A Delsarte–Yudin test of the axes through the tensor product of simplices with 3 and 8 vertices as a ground state of −ln r on ℝP¹³

N = 24 undirected axes in ℝ¹⁴ act as classical particles. Two at an angle θ have the distance r = sin θ. The energy E sums −ln r over all 276 pairs, and E₀ is its minimum. The candidate is the axes through the tensor products of unit vectors to the vertices of regular simplices of 3 and 8 points.

Bounds are rounded outwards (lower ones down, upper ones up). Unlike other decimals, differences from a bound (also as percentages) use its printed value.

Inner products multiply. Changing a factor contributes −1/2 and −1/7 respectively, in 2 and 7 ways. For axes these inner products are squared.

With t = cos²θ, a pair has f(t) = −½ ln(1 − t). The zonal polynomials of ℝP¹³ are P₁ = (14t − 1)/13, P₂ = (96t² − 32t + 1)/65, P₃ = (528t³ − 360t² + 54t − 1)/221, P₄ = (18304t⁴ − 19712t³ + 6160t² − 560t + 7)/4199, P₅ = (36608t⁵ − 54912t⁴ + 27456t³ − 5280t² + 330t − 3)/4199, … Decimals are calculated from unrounded values, and then rounded.
t | partners n | f | P₁ | P₂ | P₃ | P₄ | P₅
1/196 | 14 | 0.0025576 | −1/14 | 31/2401 | −0.0033203 | 0.0010242 | −0.00034536
1/49 | 7 | 0.01031 | −5/91 | 929/156065 | −0.00019642 | −0.00048282 | 0.00041905
1/4 | 2 | 0.14384 | 5/26 | −1/65 | −7/884 | 31/8398 | −1/16796
So E/N = ½ Σ n f = 0.19783. The candidate's structure factors S_k = 1 + Σ n P_k are S₁ = 0, S₂ = 26568/22295, S₃ = 0.93630, S₄ = 1.0183, S₅ = 0.99798, so it's a 1-design. Any configuration's S_k are sums of squares, and for h = Σ c_k P_k,
2E/N = 24c₀ − h(1) + Σ n (f − h) + Σ_(k≥1) c_k S_k.
A bound needs h ≤ f and c₁, c₂, … ≥ 0.

Interpolating f at its own 1/196, 1/196, 1/49, 1/49, 1/4, 1/4 gives Newton coefficients 0.0025576, 0.50256, 0.25519, 0.17322, 0.16329, 0.16758, and h = 0.039921 + 0.57049 P₁ + 0.30286 P₂ + 0.18154 P₃ + 0.08355 P₄ + 0.019221 P₅. It proves E₀/N ≥ −0.1198, and misses the candidate by (c₂S₂ + c₃S₃ + c₄S₄ + c₅S₅)/2 ≈ 0.318.

With S₁ = 0 the 23 partners have the mean t = 5/161, so Jensen's inequality suggests a tangent nearby. At t = 1/30, f = 0.016951 and f′ = 0.51724, so the tangent is h = 0.036655 + 0.4803 P₁. The slack f − h = (t − 1/30)² f⁽²⁾(ξ)/2 is nonnegative, like every derivative of f. Hence E₀/N ≥ (24c₀ − h(1))/2 ≈ (24 × 0.036655 − 0.517)/2, and
0.1813 ≤ E₀/N ≤ 0.1979.

These bounds differ by 0.0166, which is 6.4% of the 0.261 saved over random positions. Of the slack, 8.9% comes from t = 1/196, 0.9% from t = 1/49 and 90.2% from t = 1/4. The candidate is not a ground state: numerical descent reaches a verified E/N ≤ 0.1818, which is below the candidate's E/N by 0.0160, or 96% of the gap. So 0.1813 ≤ E₀/N ≤ 0.1818.